Building the Kantorovich potential of four electrons on 11 sites of a square lattice

A finite lattice model has four electrons, at most two per site. The sites are A (2,0), B (0,1), C (1,1), D (2,1), E (3,1), F (4,1), G (0,2), H (1,2), J (2,2), K (2,3), L (2,4):

      A
  B C D E F
  G H J
      K
      L

The softened Coulomb pair energy 200/√(r² + 1) is rounded to w = 141, 115, 89, 82, 67, 63, 60, 53, 49, 47 at squared distances r² = 1, 2, 4, 5, 8, 9, 10, 13, 16, 17. A pair on one site has w = 200. The mean occupations are ρ = A 0.6, B 0.2, C 0.4, D 0.6, E 0.4, F 0.2, G 0.2, H 0.6, J 0.4, K 0.2, L 0.2. A plan is a mixture of configurations (lists of occupied sites) with these means, and V is the least mean repulsion of any plan. No quantum state with these occupations has less.

The pair energies are
    A   B   C   D   E   F   G   H   J   K   L
A 200  82 115 141 115  82  67  82  89  63  49
B     200 141  89  63  49 141 115  82  67  53
C         200 141  89  63 115 141 115  82  60
D             200 141  89  82 115 141  89  63
E                 200 141  60  82 115  82  60
F                     200  47  60  82  67  53
G                         200 141  89  82  67
H                             200 141 115  82
J                                 200 141  89
K                                     200 141
L                                         200

Given any potential u on the sites, call a configuration's repulsion minus its sum of u its net energy. If c is the lowest of the 880 net energies, averaging gives V ≥ c + Σ u_i ρ_i. Start from the Fermi–Amaldi potential, 3/4 of Σ_j w_ij ρ_j, rounded: u = A 338, B 291, C 369, D 394, E 334, F 252, G 290, H 365, J 368, K 295, L 227. The lowest is AEGJ, with c = 535 − 338 − 334 − 290 − 368 = −795, so V ≥ −795 + 1357.6 = 562.6.

If every lowest configuration has at most k electrons in a set S, but ρ(S) > k, raising u on S by δ gains δ(ρ(S) − k), until a fuller configuration ties. Each step scans many sets for an S with a large gain. It lists the configurations that are lowest, then one that ties with them soonest and its present net energy.
1. S = CDEHJ has ρ = 2.4 but gets 2 from AEGJ. ACEH has 3 there, at 624 − 338 − 369 − 334 − 365 = −782, so δ = 13. Now u = (338, 291, 382, 407, 347, 252, 290, 378, 381, 295, 227), c = −821, V ≥ 567.8.
2. S = DFJK has ρ = 1.4 but gets at most 1 from ACEH, AEGJ. ADHK has 2 there, at 605 − 338 − 407 − 378 − 295 = −813, so δ = 8. Now u = (338, 291, 382, 415, 347, 260, 290, 378, 389, 303, 227), c = −829, V ≥ 571.
3. S = ABCL has ρ = 1.4 but gets 1 from ADHK, AEGJ, AFHJ, CDFK. ADHL has 2 there, at 532 − 338 − 415 − 378 − 227 = −826, so δ = 3. Now u = (341, 294, 385, 415, 347, 260, 290, 378, 389, 303, 230), c = −832, V ≥ 572.2.
4. S = BCGH has ρ = 1.4 but gets 1 from ADHK, ADHL, AEGJ, AFHJ, CDFK. BDFH has 2 there, at 517 − 294 − 415 − 260 − 378 = −830, so δ = 2. Now u = (341, 296, 387, 415, 347, 260, 292, 380, 389, 303, 230), c = −834, V ≥ 573.
5. S = ABCDJ has ρ = 2.2 but gets 2 from ADHK, ADHL, AEGJ, AFHJ, BDFH, CDFK. ACFJ has 3 there, at 546 − 341 − 387 − 260 − 389 = −831, so δ = 3. Now u = (344, 299, 390, 418, 347, 260, 292, 380, 392, 303, 230), c = −840, V ≥ 573.6.
6. S = CEH has ρ = 1.4 but gets 1 from ACFJ, ADHK, ADHL, AEGJ, AFHJ, BDFH, CDFK. AEHJ has 2 there, at 624 − 344 − 347 − 380 − 392 = −839, so δ = 1. Now u = (344, 299, 391, 418, 348, 260, 292, 381, 392, 303, 230), c = −841, V ≥ 574.
7. S = BCGHJKL has ρ = 2.2 but gets 2 from ACFJ, ADHK, ADHL, AEGJ, AEHJ, AFHJ, BDEH, BDFH, CDFH, CDFK. ACJL has 3 there, at 517 − 344 − 391 − 392 − 230 = −840, so δ = 1. Now u = (344, 300, 392, 418, 348, 260, 293, 382, 393, 304, 231), c = −843, V ≥ 574.2.

The lowest configurations can now be mixed into ρ, and such a plan attains the bound:
probability | configuration | repulsion | sum of u
0.2 | ACJL | 115 + 89 + 49 + 115 + 60 + 89 = 517 | 1360
0.2 | ADHK | 141 + 82 + 63 + 115 + 89 + 115 = 605 | 1448
0.2 | AEGJ | 115 + 67 + 89 + 60 + 115 + 89 = 535 | 1378
0.2 | BDEH | 89 + 63 + 115 + 141 + 115 + 82 = 605 | 1448
0.2 | CDFH | 141 + 63 + 141 + 89 + 115 + 60 = 609 | 1452
Hence V = 0.2·517 + 0.2·605 + 0.2·535 + 0.2·605 + 0.2·609 = 574.2, which is 330.8 below the mean field, ½Σ_ij w_ij ρ_i ρ_j = 905. Relative to that 330.8, the gap was 3.5% initially, 0.97% after step 2, 0.36% after step 4 and 0.060% after step 6.